Raising a lower bound with T1 and T2 operators, a few at a time: 7 electrons in 5 orbitals of the radical cation of thionitrous acid

HNOS⁺, the radical cation of thionitrous acid (SMILES SN=O). It lies in the xy plane. Bond lengths in Å: S–N 1.56; N–O 1.16. We keep 7 electrons in 5 localized ROHF/6-31G orbitals of the doublet, and freeze the other 24. Filled in the mean field: 1 = σ(S–N), 2 = π(N–O), 3 = πz(S–N). Half filled: 4 = π*(N–O). Empty: 5 = σ*(S–N).

Let a_p and b_p remove an up and a down electron from orbital p, and E_pq = a_p†a_q + b_p†b_q. Then H = Σ h_pq E_pq + ½ Σ (pq|rs) (E_pq E_rs − δ_qr E_ps) is defined by these rounded integrals, with h_pq = h_qp and (pq|rs) = (qp|rs) = (rs|pq). Any others are set to zero. That can drop small repulsion integrals, apart from their mean field, which we add to h. With that and the rounding, this H is only a model of the active space. Energies are in millihartree.
h11 = −4311, h22 = −3625, h33 = −2902, h44 = −3069, h55 = −2837, h12 = −146, h14 = 64, h15 = 379, h24 = −298, h25 = 173, h45 = 55
(11|11) = 736, (11|22) = 509, (11|33) = 419, (11|44) = 429, (11|55) = 542, (22|22) = 574, (22|33) = 311, (22|44) = 543, (22|55) = 393, (33|33) = 440, (33|44) = 285, (33|55) = 420, (44|44) = 584, (44|55) = 342, (55|55) = 506
(12|12) = 63, (13|13) = 34, (14|14) = 46, (15|15) = 106, (23|23) = 6, (24|24) = 177, (25|25) = 33, (34|34) = 5, (35|35) = 24, (45|45) = 27
(11|12) = 28, (11|14) = −29, (11|15) = −134, (11|24) = 147, (11|25) = −48, (11|45) = −4, (22|12) = −17, (22|14) = −22, (22|15) = −100, (22|24) = 18, (22|25) = −51, (22|45) = −55, (33|12) = 32, (33|14) = 12, (33|15) = 14, (33|24) = 56, (33|25) = 5, (33|45) = 25, (44|12) = −32, (44|14) = −14, (44|15) = −74, (44|24) = −76, (44|25) = −20, (44|45) = −57, (55|12) = 50, (55|14) = 14, (55|15) = −42, (55|24) = 91, (55|25) = −22, (55|45) = 14
(12|14) = 47, (12|25) = −9, (13|23) = 5, (13|35) = 10, (14|15) = 19, (14|24) = −39, (14|45) = −4, (15|24) = −35, (15|25) = 42, (15|45) = 29, (23|34) = 3, (23|35) = 5, (24|25) = −34, (24|45) = 21, (25|45) = 19, (34|35) = 4

E₀ is the lowest energy of this finite-basis H for 7 electrons with total spin 1/2. ⟨H⟩ is linear in the moments γ_pq = ⟨E_pq⟩ and Γ(pq|rs) = ⟨E_pq E_rs⟩ − δ_qr γ_ps, the spin-free one- and two-electron reduced density matrices (RDMs). As H is real, we can take the state to be real, with γ_pq = γ_qp and Γ(pq|rs) = Γ(rs|pq) = Γ(qp|sr). Minimizing ⟨H⟩ over all values of the moments that meet a chosen set of necessary conditions is a semidefinite program, and gives a lower bound (the variational 2-RDM method, or bootstrap).

Our operators are the excitations E_pq, the triplet excitations M_pq = √6 b_p†a_q, the singlet pairs S_pq = b_q a_p + b_p a_q, the triplet pairs T_pq = √6 a_q a_p, the hole pairs S† and T†, and c_p = √2 a_p and c†. The square roots only clear fractions. Averaging a state over all directions of its spin leaves γ and Γ unchanged, so we always do so, for trial states too. Then γ and Γ determine the averages of our operators' products, through ⟨a_p†a_q⟩ = γ_pq/2, ⟨a_p†b_r†b_s a_q⟩ = [2Γ(pq|rs) + Γ(ps|rq)]/6 and ⟨a_p†a_r†a_s a_q⟩ = [Γ(pq|rs) − Γ(ps|rq)]/6, and the same with a and b exchanged.

The N-representability conditions that we impose are:
- Sum rules, two for the number of electrons and one for the total spin: Σ γ_pp = 7, Σ_r Γ(pq|rr) = 6γ_pq and Σ Γ(pq|qp) = −12.
- The square O†O has ⟨O†O⟩ ≥ 0 for every real combination O of the operators in a chosen basis, so that their moment matrix ⟨A†B⟩ is positive semidefinite. It has a block for each type of operator, and the constant 1 counts as type E. Complete blocks give the P (S, T), Q (S†, T†) and G (E, M) conditions.

For a cubic operator O, the three-body terms cancel in the anticommutator {O†, O} = O†O + OO†, which we take as its square. So ⟨{O†, O}⟩ ≥ 0 is one more condition on the same moments (Erdahl). Cubic operators in the basis get blocks of their own, with entries ⟨{A†, B}⟩. The blocks Ec and Ma hold the products E_pq c_r (spin 1/2) and M_pq a_r (spin 3/2), and if complete they give the T2 condition. Sc and Ta hold S_pq c_r (spin 1/2) and T_pq a_r (spin 3/2), and give T1. Not all are independent, as S_pq c_r + S_qr c_p + S_rp c_q = 0. As in the T2′ condition, block Ec can also take linear operators L′ and L″, through ⟨(O + L′)†(O + L′) + (O + L″)(O + L″)†⟩ ≥ 0.

This H is small enough to diagonalize, so we do that first. To make a trial state, we take the main kets of the exact lowest state, and optimize and round their amplitudes. This trial state, which we don't normalize, gives an upper bound. In its kets, pq creates the singlet pair a_p†b_q† + a_q†b_p†, pp creates a_p†b_p†, and a lone p creates a_p†.
ψ = 1000|11 22 33 4⟩ − 46|22 33 55 4⟩ − 30|11 33 44 5⟩ − 28|11 24 33 5⟩ + 27|11 22 33 5⟩ − 24|11 22 55 4⟩ + 22|22 33 55 1⟩ + 21|12 33 55 4⟩ − 21|15 33 44 2⟩ − 20|11 33 55 4⟩ − 16|11 25 33 4⟩ + 14|11 33 55 2⟩ + 10|22 33 44 5⟩ + 8|11 22 44 5⟩ + 7|15 22 33 4⟩ + 3|14 22 33 5⟩ − 3|22 33 44 1⟩ + 3|33 44 55 2⟩ − 2|33 44 55 1⟩
Its energy is U ≈ −15971.480, and its correlation energy, counted from its first ket, is 12.5. The orbitals hold 1.99, 1.99, 2.00, 1.00 and 0.01 electrons, each rounded separately. By the gap we mean U minus the lower bound, and by a gain or loss a rise or fall of the lower bound. We also use E₀ to judge our progress and decide when to stop.

We start with every linear and quadratic operator in the basis. The bound is then −15972.453.

At each step we look for single operators or small groups that would rule out the current minimizer, and shortlist them, mainly by cheap estimates that use ψ. We try each candidate by solving again, and keep the one that raises the bound most per operator. Those that we show or work through are picked afterwards: the winner, and a sample that favours large gains and violations. Choices are made before rounding, and ties or very near ties are broken arbitrarily. Gains, losses and computed bounds follow from the rounded gaps, so a very small gain or loss shows as zero. Moments, matrix entries, weights and other diagnostics are each rounded from unrounded values, so they can disagree in the last digits, or show as zero when small. Numbers are computed in floating point unless they are called proved. Proved bounds are rounded outwards, and the windows between them come from the printed numbers, as do percentages. By the minimizer we mean the optimal moments, taken near their analytic centre if they aren't unique.

The dual solution is a certificate: it writes ⟨H⟩ as the bound plus nonnegative terms, such as weighted squares. A term's slack is its value in ψ, so the slacks add up to the gap and show where the bound, or ψ, falls short. In a tight certificate, an operator's square can therefore have a large weight only if the operator nearly annihilates ψ. A certificate's split into squares isn't unique, so squares that we quote in different places can come from different splits. If a square averages to −v at the minimizer, forcing it up to zero should raise the bound by about kv²/2, where k is its stiffness. A new operator often gains more than that, since it allows other squares too. One extra solve gives the stiffness of every square: 1/k = gᵀ(∇²Φ)⁻¹g, where g is the gradient of that average with respect to the independent moments, and Φ = −μ Σ log det is the interior-point solver's barrier, summed over the blocks and scalar inequalities, at the central path's point with μ = gap/200.

Step 1. The gap is 0.973. We try 16 candidates, and show 7.
Slack in each block or other part of the certificate, leaving out any that rounds to zero: E 0.24, M 0.29, S 0.09, S† 0.18, T† 0.17.
Terms with most slack, taking at most one from each block: the square of E24 − 0.8 E45 − 0.76 E15 − 2.47 + … with weight 73 has 0.18; the square of T15† + 0.37 T25† − 0.1 T12† + 0.07 T24† + … with weight 204 has 0.12.
add | lowest eigenvector of the enlarged matrix | eigenvalue −v | eigenvector's square in ψ | k | kv²/2 | gain
M24a5, M51a5, M52a4, M52a5, M54a5 | 0.8 M52a5 − 0.6 M54a5 + 0.3 M51a5 + 0.04 M24a5 + … | −0.0076 | 0.0020 | 8700 | 0.25 | 0.173
M24a5, M52a4, M52a5, M54a5 | 0.8 M52a5 − 0.6 M54a5 + 0.04 M24a5 − 0.04 M52a4 | −0.0068 | 0.0034 | 7500 | 0.17 | 0.119
M24a5, M52a5, M54a5 | 0.7 M52a5 − 0.7 M54a5 + 0.04 M24a5 | −0.0031 | 0.0055 | 6800 | 0.033 | 0.032
M51a4, M51a5 | M51a5 − 0.03 M51a4 | −0.00033 | 0.0070 | 21000 | 0.001 | 0.003
M51a5, M52a5, M54a5 | 0.7 M54a5 − 0.5 M51a5 − 0.5 M52a5 | −0.00088 | 0.0048 | 7900 | 0.003 | 0.005
M52a4, M52a5, M54a5 | 0.7 M52a5 − 0.7 M54a5 − 0.04 M52a4 | −0.0029 | 0.0058 | 7800 | 0.033 | 0.030
S14c5, S24c1, S44c5, S45c1, S55c1 | 0.7 S45c1 − 0.6 S14c5 + 0.4 S55c1 − 0.3 S44c5 + … | −0.0042 | 0.0063 | 5000 | 0.044 | 0.047
We keep M24a5, M51a5, M52a4, M52a5 and M54a5.

Step 2. The gap is 0.800. We try 23 candidates, and show 6.
add | eigenvector | −v | in ψ | k | kv²/2 | gain
M12a4 | 0.8 M52a5 − 0.5 M54a5 + 0.4 M51a5 − 0.1 M12a4 + … | −0.00028 | 0.0018 | 220000 | 0.009 | 0.010
M14a5 | 0.8 M52a5 − 0.5 M54a5 + 0.3 M51a5 + 0.021 M14a5 + … | −0.0012 | 0.0014 | 130000 | 0.094 | 0.046
M21a2 | 0.7 M52a5 − 0.5 M54a5 + 0.4 M51a5 + 0.3 M21a2 + … | −0.00031 | 0.0024 | 120000 | 0.006 | 0.009
M22a4 | 0.6 M22a4 + 0.6 M52a5 − 0.4 M54a5 + 0.3 M51a5 + … | −0.0016 | 0.0035 | 25000 | 0.032 | 0.045
M44a5 | 0.9 M52a5 − 0.4 M54a5 + 0.4 M51a5 − 0.019 M44a5 + … | −0.00060 | 0.0024 | 110000 | 0.020 | 0.021
M51a4 | 0.6 M52a5 + 0.6 M51a5 − 0.5 M54a5 − 0.024 M51a4 + … | −0.0013 | 0.0010 | 88000 | 0.074 | 0.052
We keep M51a4, which takes two electrons from σ(S–N) and π*(N–O) and puts one into σ*(S–N). The new certificate has M51a4 in the square of M52a5 + 0.83 M51a5 − 0.79 M54a5 − 0.03 M51a4 + …, with weight 21.

Step 3. The gap is 0.748. We try 23 candidates, and show 5.
add | eigenvector | −v | in ψ | k | kv²/2 | gain
M11a2 | 0.7 M52a5 − 0.5 M54a5 − 0.4 M11a2 + 0.4 M51a5 + … | −0.00058 | 0.0011 | 110000 | 0.019 | 0.022
M12a4 | 0.7 M52a5 + 0.5 M51a5 − 0.5 M54a5 − 0.1 M12a4 + … | −0.00019 | 0.0010 | 350000 | 0.006 | 0.008
M14a5 | 0.7 M52a5 − 0.5 M54a5 + 0.4 M51a5 + 0.015 M14a5 + … | −0.00059 | 0.00080 | 220000 | 0.038 | 0.025
M22a4 | 0.6 M22a4 + 0.5 M52a5 − 0.4 M54a5 + 0.4 M51a5 + … | −0.0015 | 0.0031 | 24000 | 0.027 | 0.041
M44a5 | 0.8 M52a5 + 0.5 M51a5 − 0.4 M54a5 − 0.016 M44a5 + … | −0.00046 | 0.0015 | 160000 | 0.017 | 0.018
We keep M22a4, which takes two electrons from π(N–O) and π*(N–O) and puts one into π(N–O). The new certificate has M22a4 in the square of M52a5 − 0.81 M54a5 + 0.75 M51a5 + 0.61 M22a4 + …, with weight 23.

Step 4. The gap is 0.707. We try 23 candidates, and show 6.
Terms with most slack: the square of E24 − 0.74 E45 + 0.58 E22 − 1.96 + … with weight 63 has 0.11; the square of M52a5 − 0.81 M54a5 + 0.75 M51a5 + 0.61 M22a4 + … with weight 23 has 0.10; the square of T15† + 0.32 T25† + 0.16 T24† − 0.12 T12† + … with weight 207 has 0.10.
For A = M33a4,
⟨{A†, A}⟩ = 3γ33 − 3Γ(33|33) − Γ(33|44) − 2Γ(34|43) = −0.00059
So O = A has ⟨{O†, O}⟩ = −0.00059, against 0 in ψ.
Adding M33a4 would give the enlarged matrix the lowest eigenvalue −0.00060, whose eigenvector's square has stiffness 6800, which suggests a gain of 0.001. It gains 0.001.
Other candidates:
add | eigenvector | −v | in ψ | k | kv²/2 | gain
M11a2 | 0.6 M52a5 − 0.5 M11a2 + 0.4 M22a4 − 0.4 M54a5 + … | −0.00091 | 0.0015 | 77000 | 0.032 | 0.040
M11a4 | 0.7 M22a4 − 0.4 M54a5 + 0.4 M11a4 + 0.4 M52a5 + … | −0.00070 | 0.0028 | 48000 | 0.012 | 0.024
M14a5 | 0.7 M52a5 − 0.5 M54a5 + 0.4 M51a5 + 0.015 M14a5 + … | −0.00057 | 0.0012 | 230000 | 0.037 | 0.029
M33a5 | 0.7 M33a5 + 0.4 M52a5 − 0.4 M54a5 + 0.3 M51a5 + … | −0.00012 | 0.00080 | 43000 | <0.001 | 0.000
M44a5 | 0.7 M52a5 + 0.5 M51a5 − 0.4 M54a5 − 0.012 M44a5 + … | −0.00027 | 0.0017 | 300000 | 0.011 | 0.013
We keep M11a2, which takes two electrons from σ(S–N) and π(N–O) and puts one into σ(S–N). The new certificate has M11a2 in the square of M52a5 − 0.71 M54a5 + 0.58 M22a4 − 0.54 M11a2 + 0.54 M51a5 + …, with weight 28, and its cross terms with M11a2 supply 33 of the coefficient 84 of Γ(15|52) in ⟨H⟩.

Step 5. The gap is 0.667. We try 25 candidates, and show 5.
Gains from some candidates: M11a4 → 0.024; M12a4 → 0.002; M21a5, M22a5 and M42a4 → 0.026; M33a4 → 0.000; M44a5 → 0.028.
A larger group can help where its members can't. So when progress is slow, we may also add many of a block's operators at once, and repeatedly drop those that the certificate needs least. Of the groups along the way that are small enough for one step (never over 14) and keep over 15% of the gain that the pruning starts with, we take the one that gains most per operator. Blocks that are hardly violated or lack fewer than four operators are left out. A dash means that the operators added gain too little to be worth pruning, or that pruning left no such group. In block Ec the pruning starts from only 64 of the missing operators.
block | lowest eigenvalue if complete | missing operators | gain from all | group left by pruning | its gain | per operator
Ec | −0.0089 | 135 | 0.650 | E12c5, E15c2, E21c1, E21c2, E22c1, E24c1, E25c5, E44c1, E44c2, E45c1, E45c2, E45c5, E52c1, E54c5 | 0.109 | 0.0078
Ma | −0.0047 | 42 | 0.340 | M11a4, M11a5, M12a5, M21a4, M22a5, M33a4, M42a4, M51a2 | 0.208 | 0.026
Sc | −0.0086 | 50 | 0.389 | S11c2, S11c4, S22c4, S24c1, S33c1, S33c2, S44c2, S45c1, S45c2, S55c1, S55c2 | 0.165 | 0.015
We keep M44a5, which takes two electrons from π*(N–O) and σ*(S–N) and puts one into π*(N–O).

Step 6. The gap is 0.639. We try 36 candidates, and show 7.
Gains from some candidates: M11a5 and M12a5 → 0.024; M14a5 → 0.013; M21a5, M22a5, M41a5, M42a4 and M42a5 → 0.090; M21a5, M22a5, M41a5 and M42a5 → 0.053; M21a5 and M41a5 → 0.011; S24c5, S44c1, S44c2, S45c2 and S55c4 → 0.025; S44c1, S44c2, S45c2 and S55c4 → 0.021.
We again add many operators at once and prune them. In block Ec the pruning starts from only 64 of the missing operators.
block | lowest eigenvalue if complete | missing operators | gain from all | group left by pruning | its gain | per operator
Ec | −0.0083 | 135 | 0.622 | – | – | –
Ma | −0.0046 | 41 | 0.312 | M11a4, M11a5, M12a5, M21a4, M22a5, M33a4, M42a4, M51a2 | 0.187 | 0.023
Sc | −0.0083 | 50 | 0.364 | S11c2, S11c4, S22c4, S24c1, S33c1, S33c2, S44c2, S45c1, S45c2, S55c1, S55c2 | 0.152 | 0.014
We keep M11a4, M11a5, M12a5, M21a4, M22a5, M33a4, M42a4 and M51a2.

Step 7. The gap is 0.452. We try 30 candidates, and show 5.
Slack by part: E 0.109, M 0.032, S 0.050, S† 0.057, T† 0.087, Ma 0.117.
Gains from some candidates: M12a4 → 0.011; M13a5, M31a2, M31a5, M32a5 and M53a4 → 0.005; M21a5, M41a2, M41a4, M41a5 and M42a5 → 0.062; M21a5, M41a5 and M42a5 → 0.033; S24c1, S44c2, S45c1, S45c2 and S55c1 → 0.008.
We again add many operators at once and prune them. In block Ec the pruning starts from only 64 of the missing operators.
block | lowest eigenvalue if complete | missing operators | gain from all | group left by pruning | its gain | per operator
Ec | −0.0070 | 135 | 0.435 | – | – | –
Ma | −0.0019 | 33 | 0.125 | M12a4, M21a5, M41a2, M41a4, M41a5, M42a5 | 0.075 | 0.013
Sc | −0.0078 | 50 | 0.206 | S11c4, S22c1, S22c4, S24c1, S33c1, S33c2, S45c1, S45c2, S55c1, S55c2 | 0.080 | 0.0080
We keep M12a4, M21a5, M41a2, M41a4, M41a5 and M42a5.

Step 8. The gap is 0.377. We try 15 candidates, and show 4.
Gains from some candidates: M14a5 → 0.011; M21a2 → 0.008; M31a3 → 0.000; M33a5 → 0.000.
We again add many operators at once and prune them. In block Ec the pruning starts from only 64 of the missing operators.
block | lowest eigenvalue if complete | missing operators | gain from all | group left by pruning | its gain | per operator
Ec | −0.0061 | 135 | 0.360 | – | – | –
Ma | −0.0016 | 27 | 0.050 | M14a5, M21a2 | 0.019 | 0.010
Sc | −0.0057 | 50 | 0.186 | S11c4, S22c1, S22c4, S24c1, S33c1, S33c2, S45c1, S45c2, S55c1, S55c2 | 0.062 | 0.0062
We keep M14a5, which takes two electrons from π*(N–O) and σ*(S–N) and puts one into σ(S–N).

Step 9. The gap is 0.366. We try 10 candidates, and show 2.
Terms with most slack: the square of M52a5 + 0.74 M21a5 − 0.57 M54a5 + 0.56 M22a4 + … with weight 36 has 0.10; the square of E15 + 0.57 E25 − 0.43 E24 + 1.21 + … with weight 199 has 0.05; the square of S55 + 0.15 S45 + 0.15 S15 + 0.1 S25 + … with weight 95 has 0.036.
Gains from some candidates: M21a2 → 0.008; M33a5 → 0.000.
We keep M21a2, which takes two electrons from σ(S–N) and π(N–O) and puts one into π(N–O).

Step 10. The gap is 0.358. We try 9 candidates, and show 6.
Gains from some candidates: M13a5, M31a2, M31a5, M32a5 and M53a4 → 0.004; M13a5, M31a5, M32a5 and M53a4 → 0.003; M23a5, M31a5, M32a5, M51a3 and M52a3 → 0.005; M33a5 → 0.001; S44c1, S44c2, S45c1, S45c2 and S55c4 → 0.001; S44c1, S44c2, S45c2 and S55c4 → 0.000.
We again add many operators at once and prune them. In block Ec the pruning starts from only 64 of the missing operators.
block | lowest eigenvalue if complete | missing operators | gain from all | group left by pruning | its gain | per operator
Ec | −0.0056 | 135 | 0.341 | E11c5, E24c5, E25c1, E33c5, E42c5, E44c5, E52c2, E52c4, E53c3, E54c2, E54c5, E55c4, E55c5 | 0.044 | 0.0034
Ma | −0.0013 | 25 | 0.031 | M11a3, M21a3, M22a3, M23a4, M23a5, M31a2, M31a5, M32a4, M32a5, M33a5, M41a3, M51a3, M52a3 | 0.023 | 0.0018
Sc | −0.0053 | 50 | 0.185 | S11c2, S11c4, S14c5, S22c1, S24c1, S33c1, S44c1, S45c1, S45c2, S55c1 | 0.078 | 0.0078
We keep S11c2, S11c4, S14c5, S22c1, S24c1, S33c1, S44c1, S45c1, S45c2 and S55c1.

In tables, O combines the new operators, and perhaps some already in the basis, so that its square has a negative average at the minimizer.

Steps 11 to 15, showing only what we keep:
step | gap | add | O | ⟨{O†, O}⟩ | in ψ | gain
11 | 0.280 | S12c4, S33c2, S44c2, S55c2, S55c4 | (no short one found with round coefficients and a sizeable violation) | – | – | 0.036
12 | 0.244 | S22c4 | (no short one found with round coefficients and a sizeable violation) | – | – | 0.023
13 | 0.221 | S44c5 | (no short one found with round coefficients and a sizeable violation) | – | – | 0.021
14 | 0.200 | S15c2 | (no short one found with round coefficients and a sizeable violation) | – | – | 0.007
15 | 0.193 | S11c5, S33c5 | (no short one found with round coefficients and a sizeable violation) | – | – | 0.013

At steps 1, 11 and 14 we also tried adding many operators at once and pruning them, but got no better small group. With 45 operators added, the bound is −15971.660 and the gap is 0.180. We stop here to keep the program small.

To judge what completing one block would gain, we can add up kv²/2 over the negative eigenvectors that it would have at the last minimizer:
block | lowest eigenvalue | Σ kv²/2 | gain
Ec | −0.0022 | 0.42 | 0.163
Ma | −0.00027 | 0.004 | 0.007
Sc | −0.00018 | 0.006 | 0.007
Ta | 0.0039 | 0 | 0.000
Completing every cubic block would leave a gap of 0.017.

The sum-of-squares certificate for the conditions that we chose, rounded to rational numbers and verified in exact arithmetic, proves E₀ ≥ −15971.660. These are some of its main squares:
weight | operator | slack
374 | E15 + 0.56 E25 − 0.14 E22 + 0.53 + … | 0.034
105 | M21a5 + 0.21 M22a5 − 0.2 M11a2 + 0.17 M22a4 + … | 0.016
81 | M11a5 + 0.19 M12a5 + 0.13 M22a4 + 0.12 M52a5 + … | 0.009
59 | S55c2 + 0.16 S55c1 + 0.11 S44c5 + 0.08 S44c2 + … | 0.021
26 | M52a5 − 0.82 M54a5 + 0.81 M51a5 − 0.19 M21a2 + … | 0.018
15 | S45c1 + 0.93 S45c2 + 0.82 S55c1 − 0.63 S44c5 + … | 0.036
Since S55c2 takes an electron from the nearly empty σ*(S–N), and its adjoint puts an electron into the nearly full π(N–O), both nearly annihilate ψ, and its square averages to only 0.030 there.
Since S45c1 takes an electron from the nearly empty σ*(S–N), and its adjoint puts an electron into the nearly full σ(S–N), both nearly annihilate ψ, and its square averages to only 0.010 there.

With the trial state, we have proved −15971.660 ≤ E₀ ≤ −15971.479, a window of 0.181, or 1.4% of ψ's correlation energy. Our earlier diagonalization gave E₀ ≈ −15971.496, so the lower bound is off by 0.164 and the upper by 0.017.